The electron repulsion of cyclooctatetraene from energy bounds alone

Cyclooctatetraene, C₈H₈, is the planar ring CH–CH–CH–CH–CH–CH–CH–CH, numbered 1 to 8 in that order. The ring atoms lie on a circle in the yz plane, with z pointing from its centre to the middle of C1–C2 and numbers increasing from +z towards +y, and outside bonds are radial. Its bonds, and their symmetric copies, are C1–C2 = 1.35, C2–C3 = 1.47 and C–H = 1.09 Å. Ĥ is the Coulomb Hamiltonian of 8 π electrons (48 more are frozen) in 8 orbitals: π₁² π₂² π₃² π₄² of Hartree–Fock (RHF) in cc-pVDZ, and the 4 virtual π combinations closest to the STO-3G space. Its rounded integrals define a finite-basis problem, not the continuum one. Energies are in mEh, with totals counted from E(RHF) = −307.525 Eh. The Fock levels are π₁ −482, π₂ −401, π₃ −401, π₄ −262, π₅ 113, π₆ 325, π₇ 325 and π₈ 466. Percentages are uncertified weights of vectors in excitations i → a of the RHF determinant (only the largest are listed).

ψ is the lowest of 468 ¹Ag states (in D₂h), and A is the electron repulsion, Σ1/r_ij over pairs of the 8 active electrons (in Eh). Operators are projected on these states. Enclose ⟨A⟩ in ψ from the concavity of the lowest energy of Ĥ + λA, using a sharp floor under the second level and these trial states, found anew at each λ in fixed orbitals: configuration interaction truncated by excitation rank. Bounds are rounded outwards. Widths are taken from the printed bounds; other table entries, intermediate steps and diagnostics use unrounded values.

As exceptions, the worked example's bounds on ⟨A⟩, its δ, each λ* and ratios quoted in the text come from the printed numbers. The Ritz bound U is rounded up, and Temple's L down.

The RHF value is 6.26. A's spectrum lies between A₋ = 5.87 and A₊ = 8.64. With ψ as a trial state, the lowest ¹Ag level of Ĥ + λ(A − 6.26) obeys E₀(λ) ≤ E₀(0) + λ(⟨A⟩ − 6.26). So ⟨A⟩ is enclosed by a Ritz bound U ≥ E₀(0) and Temple's L = E − σ²/(β − E) ≤ E₀(±λ), where E and σ are a trial state's mean energy and spread. β is the second level (at λ = 0, 66% π₄² → π₅²) rounded down, and is proved by an untimed Cholesky factorization after lifting the lowest state. λ is in mEh per Eh.

CISDTQ5 (421 functions) has U = −105.77. At λ = 200, L = −143.786 − 38.404²/(86 + 143.786) ≈ −150.21, so ⟨A⟩ ≥ 6.26 + (−150.21 + 105.77)/200 ≈ 6.037. At λ = −200, L = −72.512 − 14.696²/(129 + 72.512) ≈ −73.59, so ⟨A⟩ ≤ 6.26 + (−105.77 + 73.59)/200 ≈ 6.100.
λ | E | σ | β | L | ⟨A⟩
−1000 | −8.50 | 1.59×10⁻¹⁵ | 83 | −8.50 | ≤ 6.163
−500 | −33.57 | 4.38 | 135 | −33.69 | ≤ 6.116
−200 | −72.51 | 14.7 | 129 | −73.59 | ≤ 6.100
−100 | −88.50 | 19.6 | 122 | −90.33 | ≤ 6.106
−50 | −96.98 | 22.3 | 117 | −99.32 | ≤ 6.131
0 | −105.78 | 25.2 | 112 | −108.70 | –
50 | −114.87 | 28.3 | 107 | −118.48 | ≥ 6.005
100 | −124.24 | 31.5 | 100 | −128.67 | ≥ 6.031
200 | −143.79 | 38.4 | 86 | −150.21 | ≥ 6.037
500 | −208.06 | 62.4 | 33 | −224.23 | ≥ 6.023
1000 | −329.72 | 111 | −84 | −379.97 | ≥ 5.985

Summed over excited states, the uncertified curvature −E₀″(0) is χ = 2×0.0496²/469 (8.6% π₂ π₄ → π₅ π₇) + 2×0.0818²/558 (14% π₃ π₄² → π₅² π₇) + 2×0.129²/737 (11% π₂ π₄ → π₅ π₇) + 2×0.0532²/873 (8.4% π₄² → π₈²) + … ≈ 0.000123. If the uncertainty δ = U − L(0) = 2.93 and χ stayed constant, ±λ would give a width of 2δ/λ + χλ, which is least, 0.054, at λ* = √(5.86/0.000123) ≈ 220. Of the actual 0.063, rounding aside, about 55% comes from the errors of L, 40% from curvature and the rest from the error of U. Upper bounds E cannot replace L: doing so at λ = ±10 would claim [6.08053, 6.08171], and miss the true 6.07983.

For each trial space, trying round λ in a range set by λ*, the excitation gap and A's spread, and with the width in units of 0.184, the distance from RHF's 6.264 to the uncertified true 6.080:
trial | dimension | ms each | δ | λ* | best λ tried | lower | upper | width
RHF | 1 | <0.1 | 700 | 3400 | 200, −1000 | A₋ | 6.3 | 2.3
CISD | 47 | 0.2 | 61 | 1000 | ±500 | A₋ | 6.15 | 1.5
CISDT | 147 | 0.7 | 58 | 970 | ±500 | A₋ | 6.15 | 1.5
CISDTQ | 321 | 3 | 3.4 | 240 | ±200 | 6.033 | 6.101 | 0.37
CISDTQ5 | 421 | 5 | 2.9 | 220 | ±200 | 6.037 | 6.100 | 0.34
CISDTQ56 | 465 | 7 | 0.052 | 29 | ±20 | 6.0757 | 6.0834 | 0.042

From CISDTQ5 to CISDTQ56, δ shrinks 56-fold and the width 8.2-fold. The RHF value, 6.26434, is first excluded by CISD, and CISDTQ56 proves that correlation in this space lowers ⟨A⟩ by 0.1809 to 0.1887 Eh.